Ground-state energy of a 6:1 mixture of parallel dipoles with Z = 1 and 8 in 2 dimensions

Classical parallel dipoles of the species P and Q, with moments Z = 1 and 8, fill a plane in the proportions 6:1. The pair energy is Z_i Z_j/r³. The dipoles are normal to the plane, and there is one per unit area on average. Bound E₀, the infimum of the energy per formula unit P₆Q over all periodic arrangements, with any cell.

Bounds are rounded outwards (lower ones down, upper ones up). Gaps and other differences come from the printed bounds.

Write 1/r³ = (2/√π) ∫ √τ exp(−τr²) dτ. Each Gaussian is nonnegative and so is its transform, so it contributes at least the larger of 0 and ½[28π/τ − 70], from the mean density and ΣZ² = 70. They cross at τ = (2/5)π. Integrating gives Onsager's smearing bound, E₀ ≥ (4π/3) × 70 × (2/5)^(3/2) ≥ 74.1.

A crystal with the energy ε per particle at density 1 has ερ^(3/2) at density ρ. Coexisting crystals at equal pressure then have the mean energy ⟨ε^(2/5)⟩^(5/2), so the table gives ε^(2/5). It has the pure crystals and the best compounds tried (overall or for this composition), whose free parameters are tuned within a range.
formula | structure type | if unmixed | change | value, at most
P | triangular | – | – | 1.81637
Q | triangular | – | – | 9.58682
PQ | checkerboard | 5.70160 | −0.070 | 5.63151
P₂Q | double rows (b/a = 2.44) | 4.40652 | −0.078 | 4.32816
P₂Q | centred honeycomb | 4.40652 | −0.069 | 4.33704
P₃Q | centred kagome | 3.75898 | −0.032 | 3.72706
P₄Q | squares in squares | 3.37046 | −0.067 | 3.30302
P₆Q | triangles in triangles | 2.92643 | −0.033 | 2.89378
The lowest combination with the right composition is 2 P + P₄Q, with E ≤ 98.39. Here P₄Q is p4mm with a = 2.395, Q at (0, 0), P at (0.233, 1/2).

More generally, replace each pair energy by a smooth h_ij(r) that is no larger. If the matrix of Fourier transforms ĥ_ij(k) is positive semidefinite, the sum of h over all pairs and self-pairs is a sum of squares over k, so keeping k = 0 alone gives E₀ ≥ [Σ n_i n_j ĥ_ij(0)/7 − Σ n_i h_ii(0)]/2, where n = 6, 1. A semidefinite program takes h_ij as a Gaussian-smoothed pair energy plus a polynomial in r² times a Gaussian, and interval arithmetic verifies it. Its dual is the relaxed optimum, a set of neighbour shells (uncertified, and counted only above 0.02 neighbours) that no crystal need have. The table has the nearest shell of each kind of pair. Gaps are relative to the size of the upper bound.
method | P around P | Q around P | Q around Q | lower bound | gap | seconds (per Gaussian width)
Gaussians | – | – | – | 74.1 | 25% | –
degree 3 | 4.06 at 0.92 | 3.43 at 1.51 | – | 95.80 | 2.6% | 0.3
degree 7 | 4.03 at 0.91 | 1.54 at 1.35 | – | 97.00 | 1.4% | 0.5
degree 15 | 4 at 0.91 | 1.51 at 1.34 | 4.59 at 2.78 | 97.03 | 1.4% | 1.3
degree 25 | 4 at 0.91 | 1.51 at 1.34 | 3.75 at 2.71 | 97.04 | 1.4% | 2.7
So 97.04 ≤ E₀ ≤ 98.39. For comparison, P has 6 P around P at 0.85; P₄Q has 2 P around P at 0.90, 2 Q around P at 1.32 and 4 Q around Q at 2.40.

Do the species mix? For one species with Z = 1 at density 1, the same method proves an energy ε of at least 4.4463725 per particle. By scaling, a fully separated state, whatever its crystals, has E ≥ 7[Σ n (Z²ε)^(2/5)/7]^(5/2) ≥ 102.55, and the pure crystals above give E ≤ 102.56. The combination above is lower, so mixing saves between 4.16 and 5.52 per formula unit.